Local energies for Rydberg atoms with blockade on a graph of five sites and five bonds

The bonds ⟨ij⟩ are 1–2, 1–3, 2–3, 3–4, 4–5. Each atom is 0 or 1 (excited, at energy δ), and bonded atoms are never both excited. Each allowed flip has amplitude −g. Enclose the lowest eigenvalue E₀ for
  (a) g = 1 on site 4 and 2 elsewhere; δ = 1 on site 3, 4 on site 4 and −4 elsewhere
  (b) g = 1 on sites 1, 2 and 2 elsewhere; δ = 2 on site 3 and 4 elsewhere
  (c) g = 2 on site 4, 3 on site 5 and 1 elsewhere; δ = 1 on sites 4, 5 and −2 elsewhere

Bounds are rounded outwards (lower ones down, upper ones up). Percentages come from the rounded numbers as printed.

(a) No off-diagonal element is positive, so by Perron–Frobenius some ground state is nonnegative and has every symmetry. Up to the site permutation (1 2), the amplitudes (with their weights) are ψ₁ on 00000 (1), ψ₂ on 10000 (2), ψ₃ on 00100 (1), ψ₄ on 00010 (1), ψ₅ on 00001 (1), ψ₆ on 10010 (2), ψ₇ on 10001 (2), ψ₈ on 00101 (1). The weight w counts the configurations that share an amplitude. H is symmetric for the squared norm Σ wψ², and ⟨H⟩ = Σ wψ(Hψ)/Σ wψ². On the amplitudes, H acts as
  (Hψ)₁ = −4ψ₂ − 2ψ₃ − ψ₄ − 2ψ₅
  (Hψ)₂ = −2ψ₁ − 4ψ₂ − ψ₆ − 2ψ₇
  (Hψ)₃ = −2ψ₁ + ψ₃ − 2ψ₈
  (Hψ)₄ = −ψ₁ + 4ψ₄ − 4ψ₆
  (Hψ)₅ = −2ψ₁ − 4ψ₅ − 4ψ₇ − 2ψ₈
  (Hψ)₆ = −ψ₂ − 2ψ₄
  (Hψ)₇ = −2ψ₂ − 2ψ₅ − 8ψ₇
  (Hψ)₈ = −2ψ₃ − 2ψ₅ − 3ψ₈
The row sums are −9, −9, −3, −1, −12, −3, −12, −7, so E₀ ≥ −12 (Gershgorin).

For any positive ψ, the lowest level is a weighted average of the entry-by-entry ratios Hψ/ψ, as the overlap of ψ with that nonnegative ground state shows. So the least ratio is a lower bound (Barta), while ⟨H⟩ is an upper bound. ψ = (3, 3, 1, 1, 5, 1, 6, 2) gives Hψ = (−25, −31, −9, −3, −54, −5, −64, −18), with ratios of about −8.33, −10.33, −9, −3, −10.8, −5, −10.67, −9. The least gives E₀ ≥ −54/5 = −10.8, and ⟨H⟩ = (−75 − 186 − 9 − 3 − 270 − 10 − 768 − 36)/(9 + 18 + 1 + 1 + 25 + 2 + 72 + 4) = −1357/132 ≤ −10.2803.

ψ = (6, 7, 2, 1, 13, 1, 16, 4) gives Hψ = (−59, −73, −18, −6, −136, −9, −168, −42), with ratios of about −9.83, −10.43, −9, −6, −10.46, −9, −10.5, −10.5. The least gives E₀ ≥ −21/2 = −10.5, and ⟨H⟩ = (−354 − 1022 − 36 − 6 − 1768 − 18 − 5376 − 168)/(36 + 98 + 4 + 1 + 169 + 2 + 512 + 16) = −4374/419 ≤ −10.4391.

Hence −10.5 ≤ E₀ ≤ −10.4391, a gap of 2.5% of the trial energy's depth below the best unsymmetrized configuration (at −8). Numerically (uncertified) E₀ ≈ −10.4461, so the lower bound has 89% of the slack.

(b) Now
  (Hψ)₁ = −2ψ₂ − 2ψ₃ − 2ψ₄ − 2ψ₅
  (Hψ)₂ = −ψ₁ + 4ψ₂ − 2ψ₆ − 2ψ₇
  (Hψ)₃ = −2ψ₁ + 2ψ₃ − 2ψ₈
  (Hψ)₄ = −2ψ₁ + 4ψ₄ − 2ψ₆
  (Hψ)₅ = −2ψ₁ + 4ψ₅ − 2ψ₇ − 2ψ₈
  (Hψ)₆ = −2ψ₂ − ψ₄ + 8ψ₆
  (Hψ)₇ = −2ψ₂ − ψ₅ + 8ψ₇
  (Hψ)₈ = −2ψ₃ − 2ψ₅ + 6ψ₈
The row sums are −8, −1, −2, 0, −2, 5, 5, 2, so E₀ ≥ −8.

ψ = (6, 2, 3, 2, 3, 1, 1, 2) gives Hψ = (−20, −2, −10, −6, −6, 2, 1, 0), with ratios of about −3.33, −1, −3.33, −3, −2, 2, 1, 0. The least gives E₀ ≥ −10/3 ≥ −3.3334, and ⟨H⟩ = (−120 − 8 − 30 − 12 − 18 + 4 + 2)/(36 + 8 + 9 + 4 + 9 + 2 + 2 + 4) = −91/37 ≤ −2.4594.

ψ = (18, 4, 9, 6, 7, 2, 2, 4) gives Hψ = (−52, −10, −26, −16, −20, 2, 1, −8), with ratios of about −2.89, −2.5, −2.89, −2.67, −2.86, 1, 0.5, −2. The least gives E₀ ≥ −26/9 ≥ −2.8889, and ⟨H⟩ = (−936 − 80 − 234 − 96 − 140 + 8 + 4 − 32)/(324 + 32 + 81 + 36 + 49 + 8 + 8 + 16) = −753/277 ≤ −2.7184.

Hence −2.8889 ≤ E₀ ≤ −2.7184, a gap of 6.3% of the trial energy's depth below the best unsymmetrized configuration (at 0). Numerically E₀ ≈ −2.7637, so the lower bound has 73% of the slack.

(c) Now
  (Hψ)₁ = −2ψ₂ − ψ₃ − 2ψ₄ − 3ψ₅
  (Hψ)₂ = −ψ₁ − 2ψ₂ − 2ψ₆ − 3ψ₇
  (Hψ)₃ = −ψ₁ − 2ψ₃ − 3ψ₈
  (Hψ)₄ = −2ψ₁ + ψ₄ − 2ψ₆
  (Hψ)₅ = −3ψ₁ + ψ₅ − 2ψ₇ − ψ₈
  (Hψ)₆ = −2ψ₂ − ψ₄ − ψ₆
  (Hψ)₇ = −3ψ₂ − ψ₅ − ψ₇
  (Hψ)₈ = −3ψ₃ − ψ₅ − ψ₈
The row sums are −8, −8, −6, −3, −5, −4, −5, −5, so E₀ ≥ −8.

ψ = (4, 4, 4, 2, 3, 2, 3, 3) gives Hψ = (−25, −25, −21, −10, −18, −12, −18, −18), with ratios −6.25, −6.25, −5.25, −5, −6, −6, −6, −6. The least gives E₀ ≥ −25/4 = −6.25, and ⟨H⟩ = (−100 − 200 − 84 − 20 − 54 − 48 − 108 − 54)/(16 + 32 + 16 + 4 + 9 + 8 + 18 + 9) = −167/28 ≤ −5.9642.

ψ = (18, 19, 11, 8, 13, 9, 14, 9) gives Hψ = (−104, −116, −67, −46, −78, −55, −84, −55), with ratios of about −5.78, −6.11, −6.09, −5.75, −6, −6.11, −6, −6.11. The least gives E₀ ≥ −55/9 ≥ −6.1112, and ⟨H⟩ = (−1872 − 4408 − 737 − 368 − 1014 − 990 − 2352 − 495)/(324 + 722 + 121 + 64 + 169 + 162 + 392 + 81) ≤ −6.0127.

Hence −6.1112 ≤ E₀ ≤ −6.0127, a gap of 2.5% of the trial energy's depth below the best unsymmetrized configuration (at −2). Numerically E₀ ≈ −6.0162, so the lower bound has 96% of the slack.